Anticommutation bounds for the XY model on a square trapezohedron

With Pauli matrices X, Y, Z on 10 sites, H is the sum of
2XᵢXⱼ + YᵢYⱼ on i–j = 1–2, 1–8, 1–9, 2–3, 2–10, 3–4, 3–9, 4–5, 4–10, 5–6, 5–9, 6–7, 6–10, 7–8, 7–9, 8–10
Bound its lowest eigenvalue E₀.

Bounds, including those on the stars' eigenvalues, are rounded outwards (lower ones down, upper ones up). Percentages come from the printed bounds.

The 32 terms alone give E₀ ≥ −16×2 − 16×1 = −48. If strings P anticommute in pairs, (Σ cP)² = Σ c². Split H into such groups, and add up their minima:
  2X₁X₂ + Y₂Y₃ ≥ −√5
  Y₁Y₂ + 2X₁X₈ ≥ −√5
  Y₁Y₈ + 2X₁X₉ ≥ −√5
  Y₁Y₉ + 2X₇X₉ ≥ −√5
  2X₂X₃ + Y₂Y₁₀ ≥ −√5
  2X₂X₁₀ + Y₄Y₁₀ ≥ −√5
  2X₃X₄ + Y₃Y₉ ≥ −√5
  Y₃Y₄ + 2X₄X₁₀ ≥ −√5
  2X₃X₉ + Y₅Y₉ ≥ −√5
  2X₄X₅ + Y₅Y₆ ≥ −√5
  Y₄Y₅ + 2X₅X₆ ≥ −√5
  2X₅X₉ + Y₇Y₉ ≥ −√5
  2X₆X₇ + Y₇Y₈ ≥ −√5
  Y₆Y₇ + 2X₇X₈ ≥ −√5
  2X₆X₁₀ + Y₈Y₁₀ ≥ −√5
  Y₆Y₁₀ + 2X₈X₁₀ ≥ −√5
So E₀ ≥ −16×√5 ≥ −35.778.

Or split H into stars, each with half of each of one site's bonds. Their lowest eigenvalues are at least −3.233 for {1…8} and −4.175 for {9,10}, so E₀ ≥ −34.214.

From above, take a stabilizer state with X₁X₂ = X₁X₈ = X₁X₉ = X₂X₃ = X₂X₁₀ = X₃X₄ = X₄X₅ = X₅X₆ = X₆X₇ = −1. Then X₃X₉ = X₁X₂·X₁X₉·X₂X₃ = −1, X₄X₁₀ = X₂X₃·X₂X₁₀·X₃X₄ = −1, X₅X₉ = X₁X₂·X₁X₉·X₂X₃·X₃X₄·X₄X₅ = −1, X₆X₁₀ = X₂X₃·X₂X₁₀·X₃X₄·X₄X₅·X₅X₆ = −1, X₇X₈ = X₁X₂·X₁X₈·X₂X₃·X₃X₄·X₄X₅·X₅X₆·X₆X₇ = −1, X₇X₉ = X₁X₂·X₁X₉·X₂X₃·X₃X₄·X₄X₅·X₅X₆·X₆X₇ = −1 and X₈X₁₀ = X₁X₂·X₁X₈·X₂X₁₀ = −1. The other 16 terms average 0, as each anticommutes with one of these (Y₁Y₂ with X₁X₈, Y₁Y₈ with X₁X₂, Y₁Y₉ with X₁X₂, Y₂Y₃ with X₁X₂, Y₂Y₁₀ with X₁X₂, Y₃Y₄ with X₂X₃, Y₃Y₉ with X₁X₉, Y₄Y₅ with X₃X₄, …). So E₀ ≤ −16×2 = −32.

Diagonalization certifies −32.95632 ≤ E₀ ≤ −32.95631. Relative to that upper bound, the groups are 8.6% off, the stars 3.8% and the stabilizer state 2.9%. A moment bound minimizes ⟨H⟩ requiring only ⟨O†O⟩ ≥ 0, for O in the span of 1 and:
  the 30 single Paulis (21 moments after symmetry): no gain over −48
  the 32 terms, knowing only which anticommute (Lovász): E₀ ≥ −35.778, 8.6% off
  the terms, with their true products (39 moments): E₀ ≥ −35.778, 8.6% off
  + all strings on a site or bond (150 moments, 0.2 s): E₀ ≥ −33.239, 0.86% off
  + products of touching terms (313 moments, 1 s): E₀ ≥ −32.975, 0.057% off
  + products of any two terms (809 moments, 65 s): E₀ ≥ −32.9564, <0.001% off

Uncertified means of each type of term:
term | Lovász | last relaxation | a ground state
XX | −0.894 | −0.966 | −0.966
YY | −0.447 | −0.129 | −0.129